¹⁹F in the d5/2–s1/2–d3/2 shell model with a surface delta force, spin 9/2

¹⁹F is modelled as one proton and two neutrons outside an inert ¹⁶O core, in the finite basis of the orbits 0d5/2, 1s1/2 and 0d3/2 at ε = 0, 0.9 and 5.1 MeV. They interact only through the surface delta force −4πA δ(Ω₁₂), with all radial integrals set to 1 and A = 1.2 MeV for pairs of isospin 0 and 1 MeV for isospin 1. Bound E, the lowest of the 15 levels with spin I = 9/2.

Bounds are rounded outwards (lower ones down, upper ones up). Gaps come from the printed numbers, and each set of other percentages is rounded to sum to 100%, counting any unlisted rest.

Diagonal elements of the interaction V, in MeV:
d5/2–d5/2, J = 0…5: −3.00, −1.95, −0.69, −1.10, −0.29, −1.71
d5/2–s1/2, J = 2, 3: −0.96, −2.40 (T = 0) and −1.20, 0 (T = 1)
d5/2–d3/2, J = 1…4: −4.32, −1.71, −0.89, −1.71 (T = 0) and 0, −0.34, 0, −1.14 (T = 1)
s1/2–s1/2, J = 0, 1: −1.00, −1.20
s1/2–d3/2, J = 1, 2: −2.40, −1.44 (T = 0) and 0, −0.80 (T = 1)
d3/2–d3/2, J = 0…3: −2.00, −1.44, −0.40, −1.44
Between J = 0 pairs in d5/2, s1/2, d3/2, V ≈ [−3.00, −1.73, −2.45; −1.73, −1.00, −1.41; −2.45, −1.41, −2.00].

Average over all determinants of protons (d5/2)¹, neutrons (d5/2)². Pair counts times means of the unrounded V, isospin 0 then 1, are (7/6)·(−1.543) + (11/6)·(−0.600) for d5/2–d5/2. With Σε = 0, this centroid, taken without regard to spin, is −2.90.

H is the sum over 3 pairs of V + (ε₁ + ε₂)/2, whose lowest eigenvalues, with their (J, T), are at least −5.609 (1, 0), −4.814 (0, 1), −3.568 (3, 0) and −2.331 (2, 1). So E ≥ 3·(−5.609) ≥ −16.83.

Minimizing ⟨H⟩ over two-body density matrices that obey necessary conditions gives a lower bound. Coupled to good angular momentum, the matrix has 63 entries, with ⟨I²⟩ = 99/4 (which fixes the spin only on average) and ⟨T²⟩ ≥ 3/4. D, Q and G require ⟨O†O⟩ ≥ 0 for O = aa, a†a† and a†a, and T1 and T2 require ⟨O†O + OO†⟩ ≥ 0 for a†a†a† and a†a†a, in blocks labelled by the rank and isospin of O. Where a row's optimum clearly violates a block not yet imposed, one is named.
conditions | blocks, largest size | E ≥ | gap | violated eigenvalue | time
D | 10, 5 | −9.22 | 89% | G(1, 0): −0.10 | 30 ms
DQ | 20, 5 | −9.22 | 89% | G(1, 0): −0.10 | 40 ms
DG | 22, 8 | −8.24 | 60% | T2(3/2, 1/2): −0.035 | 60 ms
DQG | 32, 8 | −8.24 | 60% | T2(3/2, 1/2): −0.035 | 90 ms
+T1 | 45, 22 | −8.24 | 60% | T2(3/2, 1/2): −0.035 | 0.2 s
+T2 | 60, 66 | −8.01 | 53% | – | 1 s
From above, diagonalization (23 states, 10 ms) gives −6.24. So −8.01 ≤ E ≤ −6.24 MeV, with the lower bound from the +T2 row, whose own certificate isn't printed. Gaps to that upper bound are shares of 3.34 MeV, the trial state's gain below the centroid.

In the trial state, the DQG certificate's squares make up its gap of 2.00 MeV (G 78%, D 22%). Of its 12 G blocks, these matter most. Listed, from unrounded values, are the lowest eigenvalue at the DQ optimum, the MeV lost if the block is dropped, its squares' value in the trial state, and the main transitions in its leading square.
block | eigenvalue | loss | value | transitions
(2, 0) | −0.04 | 0.23 | 1.09 | 69% d3/2→s1/2, 19% s1/2→d3/2, 8% s1/2→d5/2
(1, 0) | −0.10 | 0.22 | 0.47 | 62% d3/2→d5/2, 17% s1/2→s1/2, 16% d3/2→d3/2

The orbits' occupations (uncertified), and the number of pairs in the fullest J = 0 isotriplet:
optimum | d5/2 | s1/2 | d3/2 | pairs
DQ | 2.39 | 0.42 | 0.19 | 1.41
DQG | 2.50 | 0.31 | 0.18 | 0.92
+T1 | 2.50 | 0.31 | 0.18 | 0.92
+T2 | 2.49 | 0.33 | 0.18 | 0.75
diagonalization | 2.28 | 0.57 | 0.15 | 0

The lowest level of each of these spins, with the same H, has these two lower bounds and upper bound:
I | DQG | +T2 | E ≤
1/2 | −11.59 | −11.45 | −10.47
3/2 | −11.50 | −11.35 | −8.55
5/2 | −10.97 | −10.72 | −9.78
7/2 | −9.89 | −9.59 | −5.15
9/2 | −8.24 | −8.01 | −6.24
11/2 | −6.08 | −5.90 | −3.31
13/2 | −3.19 | −3.19 | −3.18
These figures can't order I = 3/2 or 5/2 against I = 1/2. Above the I = 1/2 level, I = 9/2 lies at 2.46 to 5.21, I = 7/2 lies at 0.88 to 6.30 and I = 11/2 lies at 4.57 to 8.14 MeV, and I = 13/2 lies above it too. A mixture of the I = 5/2 and 13/2 trial states has the same ⟨I²⟩ as I = 9/2 and an energy of at most −7.14, so no further positivity condition could lift that spin's bound above that energy.